The first gap of the optical superlattice 0.8 cos 2x − cos 4x − 0.8 cos 6x

An atom on the infinite line has H = −d²/dx² + V with V = 0.8 cos 2x − cos 4x − 0.8 cos 6x, of period π, in recoil units. Bound the gap between bands 1 and 2.

Bounds are rounded outwards (lower ones down, upper ones up). Percentages, and bounds on the gap for this V, come from the printed numbers.

V is even, so by Floquet theory gap n lies between the levels aₙ and bₙ that grow out of cos nx and sin nx. Here they are a₁ and b₁, of antiperiod π. Subdividing the period proves V ≥ v = −1.21, against −2.6 from the amplitudes alone.

a₁ is the lowest level among cos x, cos 3x, cos 5x, …, where
V cos x = 0.4 cos x − 0.1 cos 3x − 0.9 cos 5x − 0.4 cos 7x
V cos 3x = −0.1 cos x − 0.4 cos 3x + 0.4 cos 5x − 0.5 cos 7x − 0.4 cos 9x
V cos 5x = −0.9 cos x + 0.4 cos 3x + 0.4 cos 7x − 0.5 cos 9x − 0.4 cos 11x
Twice the mean of f(H − E)g, for f and g up to cos 5x, is the matrix

  [1.4 − E, −0.1, −0.9]
  [−0.1, 8.6 − E, 0.4]
  [−0.9, 0.4, 25 − E]

At E = 1.3648 its pivots in Gaussian elimination (exact in sign) are 0.0352, 6.95 and −0.0454. As one is negative, min–max gives a₁ < 1.3648. On the omitted waves H − E ≥ q² + v − E, where q ≥ 7 is the wave number. So the Schur complement is at least the matrix minus Σ uuᵀ/(q² + v − E), with u each wave's column of couplings. For the lower bound take E = 1.3614:

omitted | u | denominator
cos 7x | (−0.4, −0.5, 0.4) | 49 − 1.21 − 1.3614 = 46.4286
cos 9x | (0, −0.4, −0.5) | 81 − 1.21 − 1.3614 = 78.4286
cos 11x | (0, 0, −0.4) | 121 − 1.21 − 1.3614 = 118.4286

The entries that change are
(1, 1): 0.0386 − 0.16/46.4286 ≈ 0.0351538
(1, 2): −0.1 − 0.2/46.4286 ≈ −0.1043077
(1, 3): −0.9 + 0.16/46.4286 ≈ −0.8965538
(2, 2): 7.2386 − 0.25/46.4286 − 0.16/78.4286 ≈ 7.2311753
(2, 3): 0.4 + 0.2/46.4286 − 0.2/78.4286 ≈ 0.4017576
(3, 3): 23.6386 − 0.16/46.4286 − 0.25/78.4286 − 0.16/118.4286 ≈ 23.6306152

The pivots become 0.0352, 6.92 and 0.0282. As none is negative, a₁ ≥ 1.3614.

b₁ is the lowest level among sin x, sin 3x, sin 5x, …, where
V sin x = −0.4 sin x + 0.9 sin 3x − 0.1 sin 5x − 0.4 sin 7x
V sin 3x = 0.9 sin x + 0.4 sin 3x + 0.4 sin 5x − 0.5 sin 7x − 0.4 sin 9x
V sin 5x = −0.1 sin x + 0.4 sin 3x + 0.4 sin 7x − 0.5 sin 9x − 0.4 sin 11x
Up to sin 5x the matrix is

  [0.6 − E, 0.9, −0.1]
  [0.9, 9.4 − E, 0.4]
  [−0.1, 0.4, 25 − E]

At E = 0.5081 its pivots are 0.0919, 0.0780 and −0.0172. As one is negative, b₁ < 0.5081. For the lower bound take E = 0.5055:

omitted | u | denominator
sin 7x | (−0.4, −0.5, 0.4) | 49 − 1.21 − 0.5055 = 47.2845
sin 9x | (0, −0.4, −0.5) | 81 − 1.21 − 0.5055 = 79.2845
sin 11x | (0, 0, −0.4) | 121 − 1.21 − 0.5055 = 119.2845

The entries that change are
(1, 1): 0.0945 − 0.16/47.2845 ≈ 0.091116
(1, 2): 0.9 − 0.2/47.2845 ≈ 0.895770
(1, 3): −0.1 + 0.16/47.2845 ≈ −0.096616
(2, 2): 8.8945 − 0.25/47.2845 − 0.16/79.2845 ≈ 8.887195
(2, 3): 0.4 + 0.2/47.2845 − 0.2/79.2845 ≈ 0.401707
(3, 3): 24.4945 − 0.16/47.2845 − 0.25/79.2845 − 0.16/119.2845 ≈ 24.486622

The pivots become 0.0911, 0.0808 and 1.78. As none is negative, b₁ ≥ 0.5055.

So 0.8533 ≤ a₁ − b₁ ≤ 0.8593. With other numbers of waves in each sector:

waves | b₁ | a₁ | uncertainty/gap | time
1 | [0.48, 0.61] | [1.358, 1.401] | 20% | 2 ms
2 | [0.5054, 0.5089] | [1.359, 1.399] | 5.1% | 3 ms
3 | [0.5055, 0.5081] | [1.3614, 1.3648] | 0.70% | 2 ms
4 | [0.505619, 0.505641] | [1.3615243, 1.3615329] | 0.0036% | 2 ms
5 | [0.50561984, 0.50562019] | [1.3615244, 1.3615276] | 0.00041% | 1 ms

The gap therefore lies in [0.85590421, 0.85590776]. Against a₁ ≈ 1.3615245 (from a more precise calculation), the upper bound from three waves, 1.3647351, is 0.0032106 too high and the lower one, 1.3614401, is 0.0000844 too low. Using the smallest denominator throughout would leave it 0.0000923 too low. Aronszajn's projection of V − v on the same waves leaves it 0.0000340 too low.

A band's Wannier function is centred on x = 0 if its two edges have the same parity, and on π/2 otherwise (Kohn, Zak). Certified with up to 24 waves, and rounded outwards:

band | bottom | top | centre
1 | a₀ ≥ −0.13 | b₁ ≤ 0.51 | π/2
2 | a₁ ≥ 1.36 | a₂ ≤ 3.58 | 0
3 | b₂ ≥ 4.43 | a₃ ≤ 8.59 | π/2

Changing one amplitude:

amplitude of cos 6x | a₁ − b₁
0.8 | [0.935, 0.936]
0 | [0.895, 0.896]
−0.4 | [0.875, 0.876]
−0.8 | [0.855, 0.856]
−1.6 | [0.816, 0.817]
−2.4 | [0.777, 0.778]